Order of two Bloch levels at Γ in a hexagonal lattice with plane group p6

A particle in the infinite continuum has H = −∇² + V, with

V = −0.2 C₁ + 0.1 C₂ + 0.05 C₃
C₁ = cos x + cos y + cos(x − y)
C₂ = cos(2x − y) + cos(x − 2y) + cos(x + y)
C₃ = cos(3x − y) + cos(2x − 3y) + cos(x + 2y)

The coordinates are the phases bᵢ·r of the cell's reciprocal basis, so ∇² = ∂x² + ∂x∂y + ∂y², with energies in units of ħ²b₁²/2m. Reciprocal vectors G = (h, j) have integer entries, and |G|² = h² + hj + j².

At Bloch vector k = (0, 0), sector A is odd under (x, y) → (y, −x + y). Sector B is even under (y, −x + y). Bound their lowest levels, E_A and E_B, and Δ = E_B − E_A.

Bounds are rounded outwards (lower ones down, upper ones up), and each term in a sum's upper bound is rounded up. Percentages and bounds on Δ come from the printed numbers.

Term by term V ≥ −(0.2×3 + 0.1×3 + 0.05×3) = −1.05, and subdividing the cell proves V ≥ v = −0.415.

Sector A has symmetrized waves of kinetic energy 1, 3, 4, …, of which eight are needed.

function | kinetic energy t | mean square
f₁ = sin x − sin y − sin(x − y) | 1 | 3/2
f₂ = sin(2x − y) − sin(x − 2y) − sin(x + y) | 3 | 3/2
f₃ = sin 2x − sin 2y − sin(2x − 2y) | 4 | 3/2
f₄ = sin(3x − y) − sin(2x − 3y) − sin(x + 2y) | 7 | 3/2
f₅ = sin(3x − 2y) − sin(2x + y) − sin(x − 3y) | 7 | 3/2
f₆ = sin 3x − sin 3y − sin(3x − 3y) | 9 | 3/2
f₇ = sin(4x − 2y) − sin(2x − 4y) − sin(2x + 2y) | 12 | 3/2
f₈ = sin(4x − y) − sin(3x − 4y) − sin(x + 3y) | 13 | 3/2

C₁f₁ = −f₁ + (1/2) f₃
C₂f₁ = f₁ − f₃ + (1/2) f₄ − (1/2) f₅
C₃f₁ = −(1/2) f₂ + (1/2) f₃ + (1/2) f₅ − (1/2) f₆ − (1/2) f₇ + (1/2) f₈
Vf₁ = 0.3 f₁ − 0.025 f₂ − 0.175 f₃ + 0.05 f₄ − 0.025 f₅ − 0.025 f₆ − 0.025 f₇ + 0.025 f₈

So f₁ has energy θ = 1 + 0.3 = 1.3, and squared couplings (after normalization) w₂ = 0.025² = 0.000625, w₃ = 0.175² = 0.030625, w₄ = 0.05² = 0.0025, w₅ = 0.025² = 0.000625, w₆ = 0.025² = 0.000625, w₇ = 0.025² = 0.000625 and w₈ = 0.025² = 0.000625. Orthogonal to f₁, H ≥ t + v ≥ 3 − 0.415 = 2.585. By the Schur complement, any E below 2.585 with Σ w/(t + v − E) ≤ θ − E is a lower bound. At E = 1.285 the sum is 0.000625/1.3 + 0.030625/2.3 + 0.003125/5.3 + 0.000625/7.3 + 0.000625/10.3 + 0.000625/11.3 ≤ 0.0005 + 0.0134 + 0.0006 + 0.0001 + 0.0001 + 0.0001 = 0.0148, and θ − E = 0.015, so E_A ≥ 1.285. Temple's inequality, with variance Σw = 0.03625 and the second level at least 2.585, gives 1.3 − 0.03625/1.285 ≥ 1.271. V averages 0 in f₃, so f₁ + u f₃ has energy (1.3 − 0.35 u + 4 u²)/(1 + u²), and u = 0.065 gives E_A ≤ 1.289.

Sector B starts at t = 0, 1, 3, …, of which four are needed.

function | t | mean square
g₁ = 1 | 0 | 1
g₂ = cos x + cos y + cos(x − y) | 1 | 3/2
g₃ = cos(2x − y) + cos(x − 2y) + cos(x + y) | 3 | 3/2
g₄ = cos(3x − y) + cos(2x − 3y) + cos(x + 2y) | 7 | 3/2

C₁g₁ = g₂
C₂g₁ = g₃
C₃g₁ = g₄
Vg₁ = −0.2 g₂ + 0.1 g₃ + 0.05 g₄

Here θ = 0, and w₂ = 0.2²×(3/2) = 0.06, w₃ = 0.1²×(3/2) = 0.015 and w₄ = 0.05²×(3/2) = 0.00375. E must stay below 1 − 0.415 = 0.585. At E = −0.095 the sum is 0.06/0.68 + 0.015/2.68 + 0.00375/6.68 ≤ 0.0883 + 0.0056 + 0.0006 = 0.0945, and θ − E = 0.095, so E_B ≥ −0.095. Temple's inequality, with variance Σw = 0.07875, gives 0 − 0.07875/0.585 ≥ −0.135. V averages −0.1 in g₂, so g₁ + u g₂ has energy (−0.6 u + 1.35 u²)/(1 + 1.5 u²), and u = 0.21 gives E_B ≤ −0.062.

So far −1.384 ≤ Δ ≤ −1.347, which already puts B lower. Now let P project on a sector's n functions of least kinetic energy, listed above or not. Ritz's upper bound ignores the rest. Schur's lower bound keeps the couplings to them, but lowers V to −0.415 among them. Aronszajn's lowers W = V + 0.415 ≥ 0 to WP(PWP)⁻¹PW, and also bounds the second level, which Temple's inequality needs.

sector | n | Ritz (upper) | Schur | Aronszajn | Temple | (upper − best lower)/splitting | time
A | 1 | 1.300 | 1.285 | 1.285 | 1.271 | 1.1% | 3 ms
A | 3 | 1.28827 | 1.28765 | 1.28765 | 1.28561 | 0.046% | 3 ms
A | 7 | 1.287772 | 1.287699 | 1.287701 | 1.287268 | 0.0052% | 3 ms
A | 16 | 1.28770252 | 1.28770251 | 1.28770251 | 1.28770243 | 7.4×10⁻⁷% | 4 ms
B | 1 | 0.000 | −0.095 | −0.079 | −0.099 | 5.8% | 3 ms
B | 3 | −0.06417 | −0.06510 | −0.06508 | −0.07018 | 0.067% | 3 ms
B | 7 | −0.0650334 | −0.0650406 | −0.0650406 | −0.0651209 | 0.00053% | 4 ms

Hence −1.35274312 ≤ Δ ≤ −1.35273591, and B is lower. Among all the levels at this k (uncertified), E_A is band 7 and E_B is band 1.

First-order perturbation theory gives Δ = −1.3. Second order gives 1.3 − 0.000625/2 − 0.030625/3 − 0.003125/6 − 0.000625/8 − 0.000625/11 − 0.000625/12 ≈ 1.28877 for A, which is provably too high, by about 0.079% of |Δ|. For B it gives 0 − 0.06/1 − 0.015/3 − 0.00375/7 ≈ −0.06554, which is provably too low, by about 0.037% of |Δ|.

Against E_B ≈ −0.0650404 (from a more precise calculation), at n = 3 the Ritz value, −0.0641725, is 0.0008679 too high and the Schur bound, −0.0650909, is 0.0000505 too low. The omitted part of the state has mean kinetic energy 6.9 and mean potential −0.04 (uncertified), where the bound assumes −0.415. Giving every omitted function the least of their kinetic energies, 4, makes the Schur bound −0.0658311, which multiplies its error by 16. Using the floor −1.05 instead makes the Schur bound −0.0651908, which multiplies its error by 3.0.